Handy–Bessis bounds for a superconducting island with Josephson energy −2 cos φ − 12 cos 3φ − 30 cos 4φ

A superconducting island has H = 4n² + V in units of its charging energy e²/2C, with V = −2 cos φ − 12 cos 3φ − 30 cos 4φ. The phase φ has period 2π, and n = −i d/dφ counts Cooper pairs, with no cut-off. Bound the lowest level, E₀.

Bounds, including derived ones, are rounded outwards (lower ones down, upper ones up). Widths come from the printed numbers.

The lowest state has no node, so cₜ = ∫ψ cos tφ dφ are the moments of a positive measure. For a test function h, (H − E)h = R with
  R = −4h″ + (−2 cos φ − 12 cos 3φ − 30 cos 4φ − E)h.
At E = E₀, ∫Rψ dφ = 0. Taking h = cos tφ gives
  −15cₜ₊₄ − 6cₜ₊₃ − cₜ₊₁ + [4t² − E]cₜ − cₜ₋₁ − 6cₜ₋₃ − 15cₜ₋₄ = 0
With c₀ = 1, in terms of E, c₁, c₂ and c₃,
  c₄ = (−E − 2c₁ − 12c₃)/30
  c₅ = (−5 + E + 22c₁ − 5Ec₁ − 35c₂ − 63c₃)/75
  c₆ = (10 − 2E − 219c₁ + 10Ec₁ + 95c₂ − 25Ec₂ + 101c₃)/375
  c₇ = (−4620 + 49E − 8572c₁ − 120Ec₁ − 1890c₂ + 300Ec₂ + 26088c₃ − 750Ec₃)/11250
  c₈ = (−46760 − 8148E + 125E² − 22456c₁ + 740Ec₁ + 5530c₂ − 600Ec₂ − 148776c₃ + 3000Ec₃)/56250

Their Toeplitz matrix must be positive. Where that fails, some h has R > 0, which the integral above forbids at E₀. At E = −16,
  h = 30 + 4 cos 2φ + 10 cos 3φ + 10 cos 4φ + 2 cos 6φ + cos 8φ
  h″ = −16 cos 2φ − 90 cos 3φ − 160 cos 4φ − 72 cos 6φ − 64 cos 8φ
  R = 270 − 298 cos φ + 28 cos 2φ + 134 cos 3φ − 125 cos 4φ − 42 cos 5φ + 200 cos 6φ − 213 cos 7φ + 122 cos 8φ − 13 cos 9φ − 30 cos 10φ − 6 cos 11φ − 15 cos 12φ
R is positive, with minimum 12 at φ = 0. As h > 0 too, the local energy E + R/h exceeds E, and E₀ > −16 (Barta).
At E = −10,
  h = 40 − 250 cos φ − 250 cos 2φ − 100 cos 3φ − 45 cos 5φ − 30 cos 6φ − 10 cos 7φ − cos 8φ
  h″ = 250 cos φ + 1000 cos 2φ + 900 cos 3φ + 1125 cos 5φ + 1080 cos 6φ + 490 cos 7φ + 64 cos 8φ
  R = 1250 + 345 cos φ − 180 cos 2φ − 750 cos 3φ + 520 cos 4φ + 336 cos 5φ − 215 cos 6φ − 529 cos 7φ + 14 cos 8φ + 856 cos 9φ + 510 cos 10φ + 156 cos 11φ + 15 cos 12φ
R is positive, with minimum 26 at φ ≈ ±0.948. Here h changes sign at φ ≈ ±0.875. Kept only where h < 0, so that hR < 0, the test function is a trial state of energy below E, so E₀ < −10.
The table has the best bounds found as more moments are used, each with an exactly checked h. Diagonalization guides the search for E. The interval's width is relative to the first excitation energy, E₁ − E₀ ≈ 8.84.

moments up to | largest parity block | E₀ | width | seconds
harmonic 4 | 3 | [−44.1, 37.8] | 9.3 | 0.02
harmonic 6 | 4 | [−38.4, 26.0] | 7.3 | 0.02
harmonic 8 | 5 | [−22.6, 1.2] | 2.7 | 0.02
harmonic 10 | 6 | [−19.6, 0.3] | 2.3 | 0.03
harmonic 12 | 7 | [−15.4, −11.3] | 0.46 | 0.05
harmonic 14 | 8 | [−14.43, −13.62] | 0.092 | 0.05
harmonic 16 | 9 | [−14.10, −13.95] | 0.017 | 0.05
harmonic 20 | 11 | [−14.0269, −14.0237] | 3.6×10⁻⁴ | 0.08
harmonic 24 | 13 | [−14.025337, −14.025294] | 4.9×10⁻⁶ | 0.1
harmonic 28 | 15 | [−14.02531561, −14.02531523] | 4.3×10⁻⁸ | 0.2

E₀ is concave in the coefficient of cos φ in V, with slope ⟨cos φ⟩. The same method gives E₀ ≥ −14.5919962 at −2.6 and E₀ ≥ −13.4600508 at −1.4. The chords to E₀ ≤ −14.02531523 at −2 put ⟨cos φ⟩ in [0.9421, 0.9445], and diagonalization gives 0.9434.

Perturbation theory about the free island multiplies its lowest state by 1 + h₁ + h₂ + …, with
  h₁ = (48 cos φ + 32 cos 3φ + 45 cos 4φ)/96
Its partial sums, of the terms as rounded, compare with the best bounds on E₀ as follows.

order | energy term | sum | (sum − nearer bound)/(E₁ − E₀)
0 and 1 | 0 | 0 | 1.6
2 | −305/32 ≈ −9.531 | −9.531 | 0.51
3 | −65/16 ≈ −4.063 | −13.594 | 0.049
4 | ≈ −6.873 | −20.467 | −0.73
5 | ≈ −2.146 | −22.613 | −0.97
6 | ≈ −1.239 | −23.852 | −1.1

Let E* be the lowest level for V = −2 cos φ − 6 cos 3φ − 30 cos 4φ. With test functions h,
  R = −4h″ + (−2 cos φ − 6 cos 3φ − 30 cos 4φ − E)h
  −15cₜ₊₄ − 3cₜ₊₃ − cₜ₊₁ + [4t² − E]cₜ − cₜ₋₁ − 3cₜ₋₃ − 15cₜ₋₄ = 0
  c₄ = (−E − 2c₁ − 6c₃)/30
  c₅ = (−10 + E + 42c₁ − 10Ec₁ − 40c₂ − 144c₃)/150
  c₆ = (10 − E − 242c₁ + 10Ec₁ + 90c₂ − 50Ec₂ + 94c₃)/750
Moments up to harmonic 28 put E* in [−10.13405502, −10.13405469], and E* − E₀ in [3.89126021, 3.89126092].